BHe⁶⁺ at a bond length of 3, lowest δ state: a moment bootstrap for the energy, and which identities to add

An electron moves around two fixed nuclei on the z axis: A, of charge 5, at z = −1.5, and B, of charge 2, at z = 1.5. The boron nucleus is A, not B. The electron's distances are a from A and b from B. E is the lowest level with angular momentum 2 about the z axis. In atomic units, without the constant Coulomb energy between A and B,
  H = −∇²/2 + V, with V = −5/a − 2/b.
A large variational calculation gives E ≈ −1.98960 (computed), and the continuum for this symmetry starts at 0. The task is to prove a lower bound without a basis set.

The configurations are |a − b| ≤ 3 ≤ a + b. Let c = (a² + b² − 9)/(2ab), the cosine of the angle between the directions to A and B. The lowest state is unique and has no nodes beyond those that its symmetry forces, so it is χ times a function of a and b, where χ = (x + iy)². As ∇²χ = 0, ∇²(χf) = χΔf, where Δf = ∇²f + 2∇χ·∇f/χ. Then
  |∇a|² = 1, |∇b|² = 1, ∇a·∇b = c, Δa = 6/a, Δb = 6/b.

Let ψ be the lowest state, ⟨X⟩ the mean of X with weight |ψ|², and g = ∇ ln(ψ/χ). For any function f, ⟨f(H − E)⟩ = 0, which after integrating by parts reads
  ⟨f|g|²/2 + f(V − E) − Δf/4⟩ = 0.
For any vector field Y, integrating by parts gives
  ⟨Y·g + div Y/2⟩ = 0,
where div includes the weight |χ|², so that div(h∇v) = ∇h·∇v + hΔv. Here Y and ∇f must stay bounded near the charges, have no jumps, and grow at most like a power, so that no boundary term is left. The bootstrap keeps a few of these identities, forgets that they come from a wave function, and allows any probability distribution of the configuration and of g that satisfies them. The bound is the lowest energy of any allowed distribution. An identity that this distribution already satisfies can't improve it alone. One that it violates may not either, if other distributions tie with it. To prove a bound, add the identities with multipliers, so that f and Y become sums. Completing the square in g gives
  ⟨f(V − E) − Δf/4 + div Y/2 − |Y|²/(2f)⟩ ≤ 0, provided that f ≥ 0.
So if the function in these brackets is nowhere negative with E₀ in place of E, then (E − E₀)⟨f⟩ ≥ 0, and E ≥ E₀. “Proved” means that this was verified rigorously for all configurations by Bernstein subdivision. Proved bounds are rounded down, and the gaps and their percentages come from the bounds and E as printed. Limits are for ε → 0⁺, and a vanishing probability can still add to a mean that is large there. The distributions are rounded, so they meet even the kept identities only to within about 3% of their terms.

Each round scans a list of 28 simple identities for single additions, taking each f with its matching Y. It also looks for groups, by adding all the identities up to some degree and, if they gain, dropping the least useful in turn. It sets aside additions that gain too little, are numerically doubtful, or would bring more than 6 new identities or 17 in all. Of the rest it keeps the one with the largest estimate of ln(old gap/new gap)/(n + 1), even if another has a better bound. Here n is the number of identities added, and the gap is to the computed E. Any other additions shown are picked afterwards, and only if their bounds are worse and don't nearly tie. The tests on the distributions also come afterwards, and play no part in the choice.

Start with (1), (2) and (3):
  (1) f = 1: ⟨|g|²⟩/2 − 5⟨1/a⟩ − 2⟨1/b⟩ − E = 0.
  (2) Y = ∇a: ⟨∇a·g⟩ + 3⟨1/a⟩ = 0.
  (3) Y = ∇b: ⟨∇b·g⟩ + 3⟨1/b⟩ = 0.
With f = 1 and Y = 1.67∇a + 0.67∇b, E ≥ −2.74 is proved, which leaves a gap of 0.75 to the computed E.
The allowed distribution with the lowest energy is about this one (computed), which no wave function has:
  probability 1 at a = 2, b = 5 (on the axis, on the side of A), with g = −1.67∇a − 0.67∇b
  probability 0.58ε at a = 3 + ε, b = ε (at B), with g = −1.67∇a − 0.67∇b
  probability 0.28ε at a = ε, b = 3 + ε (at A), with g = −1.67∇a − 0.67∇b

Round 1. Some of the candidate identities, tested on this distribution with E = −2.74:
  (4) f = b: ⟨b|g|²⟩/2 − 3⟨1/b⟩/2 − 2 − 5⟨b/a⟩ − E⟨b⟩ = 0.
    Here the left side is 13.7 − 1.2 − 2.0 − 16.7 + 13.7 ≈ 7.5.
  (5) Y = b∇a: ⟨b∇a·g⟩ + 3⟨b/a⟩ + ⟨c⟩/2 = 0.
    Here the left side is −11.7 + 10.0 + 0.5 ≈ −1.2.
  (6) f = a: ⟨a|g|²⟩/2 − 3⟨1/a⟩/2 − 5 − 2⟨a/b⟩ − E⟨a⟩ = 0.
    Here the left side is 5.48 − 1.17 − 5.00 − 4.28 + 5.48 ≈ 0.51.
  (7) Y = a∇a: ⟨a∇a·g⟩ + 7/2 = 0.
    Here the left side is −4.68 + 3.50 ≈ −1.18.
  (8) Y = a∇b: ⟨a∇b·g⟩ + 3⟨a/b⟩ + ⟨c⟩/2 = 0.
    Here the left side is −4.68 + 6.42 + 0.50 ≈ 2.24.
  (9) f = ab: ⟨ab|g|²⟩/2 − 3⟨a/b⟩/2 − 3⟨b/a⟩/2 − 2⟨a⟩ − 5⟨b⟩ − ⟨c⟩/2 − E⟨ab⟩ = 0.
    Here the left side is 27.4 − 3.2 − 5.0 − 4.0 − 25.0 − 0.5 + 27.4 ≈ 17.1.
  (10) Y = ab∇a: ⟨ab∇a·g⟩ + 7⟨b⟩/2 + ⟨ac⟩/2 = 0.
    Here the left side is −23.4 + 17.5 + 1.0 ≈ −4.9.
  (11) Y = ab∇b: ⟨ab∇b·g⟩ + 7⟨a⟩/2 + ⟨bc⟩/2 = 0.
    Here the left side is −23.4 + 7.0 + 2.5 ≈ −13.9.
  (12) Y = b∇b: ⟨b∇b·g⟩ + 7/2 = 0.
    Here the left side is −11.7 + 3.5 ≈ −8.2.
  (13) f = a²: ⟨a²|g|²⟩/2 − 7/2 − 2⟨a²/b⟩ − 5⟨a⟩ − E⟨a²⟩ = 0.
    Here the left side is 11.0 − 3.5 − 12.0 − 10.0 + 11.0 ≈ −3.5.
  (14) Y = a²∇a: ⟨a²∇a·g⟩ + 4⟨a⟩ = 0.
    Here the left side is −9.36 + 8.00 ≈ −1.36.
  (15) Y = a²∇b: ⟨a²∇b·g⟩ + 3⟨a²/b⟩ + ⟨ac⟩ = 0.
    Here the left side is −9.4 + 18.1 + 2.0 ≈ 10.7.
Adding identities to those kept so far would give (computed):
  (6), (7) and (8): E ≥ −2.19
  (9), (10) and (11): no gain (meaning under about 1% of what is left to gain)
  (4), (5) and (12): E ≥ −2.17
  (4), (5) and (7): E ≥ −2.01
  (13), (14) and (15): E ≥ −2.14
Keep (4), (5) and (7). Leaving one of them out would give, for example (computed):
  (4) and (5) alone: E ≥ −2.21
  (4) and (7) alone: E ≥ −2.71
With f = 1 + 1.94b and Y = (−0.56 − 0.23a + 4b)∇a + 2.65∇b, E ≥ −2.015 is proved, which leaves a gap of 0.025.
The allowed distribution with the lowest energy is about this one (computed), which no wave function has:
  probability 0.49 at a = 1.44, b = 4.44 (on the axis, on the side of A), with g = −1.75∇a − 0.28∇b
  probability 0.34 at a = 3.82, b = 1.97 (on the side of B), with g = −1.34∇a − 0.55∇b
  probability 0.17 at a = 2.2, b = 0.8 (between A and B, on the side of B), with g = −0.836∇a − 1.04∇b

Round 2. Some of the candidate identities, tested on this distribution with E = −2.015:
  (16) f = a³: ⟨a³|g|²⟩/2 − 6⟨a⟩ − 2⟨a³/b⟩ − 5⟨a²⟩ − E⟨a³⟩ = 0.
    Here the left side is 31.7 − 14.3 − 24.4 − 34.0 + 44.8 ≈ 3.8.
  (17) Y = a³∇a: ⟨a³∇a·g⟩ + 9⟨a²⟩/2 = 0.
    Here the left side is −34.6 + 30.6 ≈ −4.0.
  (18) Y = a³∇b: ⟨a³∇b·g⟩ + 3⟨a³/b⟩ + 3⟨a²c⟩/2 = 0.
    Here the left side is −29.7 + 36.6 + 5.0 ≈ 11.9.
  (12) as above.
    Here the left side is −5.38 + 3.50 ≈ −1.88.
  (19) f = b²: ⟨b²|g|²⟩/2 − 7/2 − 5⟨b²/a⟩ − 2⟨b⟩ − E⟨b²⟩ = 0.
    Here the left side is 21.9 − 3.5 − 35.5 − 6.0 + 22.3 ≈ −0.8.
  (20) Y = b²∇a: ⟨b²∇a·g⟩ + 3⟨b²/a⟩ + ⟨bc⟩ = 0.
    Here the left side is −21.8 + 21.3 + 2.5 ≈ 2.0.
  (21) Y = b²∇b: ⟨b²∇b·g⟩ + 4⟨b⟩ = 0.
    Here the left side is −21.5 + 11.9 ≈ −9.6.
Adding identities to those kept so far would give (computed):
  (16), (17) and (18): E ≥ −2.0046
  (12): E ≥ −2.0028
  (19), (20) and (21): E ≥ −2.0040
Keep (12). With f = 1 + 0.965b and Y = (0.202 − 0.13a + 2.1b)∇a + (1.56 − 0.05b)∇b, E ≥ −2.0032 is proved, which leaves a gap of 0.014.
The allowed distribution with the lowest energy is about this one (computed), which no wave function has:
  probability 0.819 at a = 1.78, b = 3.37 (on the side of A), with g = −1.66∇a − 0.33∇b
  probability 0.12 at a = 3.4, b = 1.6 (on the side of B), with g = −1.23∇a − 0.582∇b
  probability 0.026 at a = 0.35, b = 2.65 (between A and B, on the side of A), with g = −1.61∇a − 0.4∇b
  probability 0.024 at a = 5, b = 8 (on the axis, on the side of A), with g = −1.88∇a − 0.13∇b
  probability 0.011 at a = 2.15, b = 0.85 (between A and B, on the side of B), with g = −0.938∇a − 0.834∇b

Round 3. Some of the candidate identities, tested on this distribution with E = −2.0032:
  (8) as above.
    Here the left side is −2.30 + 2.20 + 0.21 ≈ 0.11.
  (9) as above.
    Here the left side is 11.1 − 1.1 − 2.8 − 4.0 − 16.1 − 0.2 + 13.2 ≈ 0.1.
  (10) as above.
    Here the left side is −11.8 + 11.3 + 0.5 ≈ 0.0.
  (13) as above.
    Here the left side is 7.3 − 3.5 − 3.5 − 10.1 + 9.3 ≈ −0.5.
  (14) as above.
    Here the left side is −8.00 + 8.07 ≈ 0.07.
  (15) as above.
    Here the left side is −5.65 + 5.32 + 0.95 ≈ 0.62.
  (11) as above.
    Here the left side is −8.03 + 7.06 + 0.74 ≈ −0.23.
Adding identities to those kept so far would give (computed):
  (13), (14) and (15): E ≥ −2.0011
  (9), (10) and (11): no gain
  (8), (9), (10), (13) and (14): E ≥ −1.9932
Keep (8), (9), (10), (13) and (14). Leaving one of them out would give, for example (computed):
  (8), (9), (10) and (13) alone: E ≥ −2.0005
  (8), (9), (10) and (14) alone: E ≥ −1.9969
With f = 1 + 0.0964b − 0.036a² + 0.0381ab and Y = (1.6094 − 0.077a + 0.2b − 0.08a² + 0.076ab)∇a + (0.1882 + 0.15a − 0.017b)∇b, E ≥ −1.9934 is proved, which leaves a gap of 0.0038.
The allowed distribution with the lowest energy is about this one (computed), which no wave function has:
  probability 0.493 at a = 1.26, b = 3.15 (on the side of A), with g = −1.66∇a − 0.23∇b
  probability 0.33 at a = 2.77, b = 4.2 (on the side of A), with g = −1.59∇a − 0.34∇b
  probability 0.15 at a = 2.86, b = 2.36 (on the side of B), with g = −1.44∇a − 0.485∇b
  probability 0.027 at a = 2.1, b = 1 (on the side of B), with g = −1.43∇a − 0.478∇b

Round 4. Some of the candidate identities, tested on this distribution with E = −1.9934:
  (11) as above.
    Here the left side is −8.02 + 7.07 + 0.78 ≈ −0.17.
  (19) as above.
    Here the left side is 18.5 − 3.5 − 31.4 − 6.6 + 23.1 ≈ 0.1.
  (20) as above.
    Here the left side is −20.5 + 18.9 + 1.6 ≈ 0.0.
  (21) as above.
    Here the left side is −13.0 + 13.3 ≈ 0.3.
  (15) as above.
    Here the left side is −5.40 + 4.47 + 0.94 ≈ 0.01.
  (6) as above.
    Here the left side is 3.13 − 0.86 − 5.00 − 1.31 + 4.03 ≈ −0.01.
Adding identities to those kept so far would give (computed):
  (11): E ≥ −1.9926
  (19), (20) and (21): E ≥ −1.9916
  (15): E ≥ −1.9930
  (6): E ≥ −1.9930
Keep (19), (20) and (21). Leaving one of them out would give, for example (computed):
  (19) and (20) alone: E ≥ −1.9922
  (19) and (21) alone: E ≥ −1.9923
With f = 1 + 0.056b − 0.027a² + 0.0426ab − 0.0137b² and Y = (1.4363 − 0.092a + 0.244b − 0.06a² + 0.091ab − 0.04b²)∇a + (0.302 + 0.123a − 0.09b + 0.0055b²)∇b, E ≥ −1.99163 is proved, which leaves a gap of 0.0020.
The allowed distribution with the lowest energy is left out, because once rounded it would make an addition that gains look useless.

Round 5. Adding identities to those kept so far would give (computed):
  (11): E ≥ −1.99089
  (6): E ≥ −1.99100
Keep (11). With f = 1 + 0.0049b − 0.027a² + 0.0404ab − 0.0107b² and Y = (1.54591 − 0.1054a + 0.077b − 0.054a² + 0.087ab − 0.02b²)∇a + (0.1674 + 0.154a − 0.0373b − 0.02ab + 0.003b²)∇b, E ≥ −1.99094 is proved, which leaves a gap of 0.0013.
One more round was tried, but did not end in a better proved bound.

With 16 identities, the gap is 0.18% of the first one, and 0.067% of the binding energy.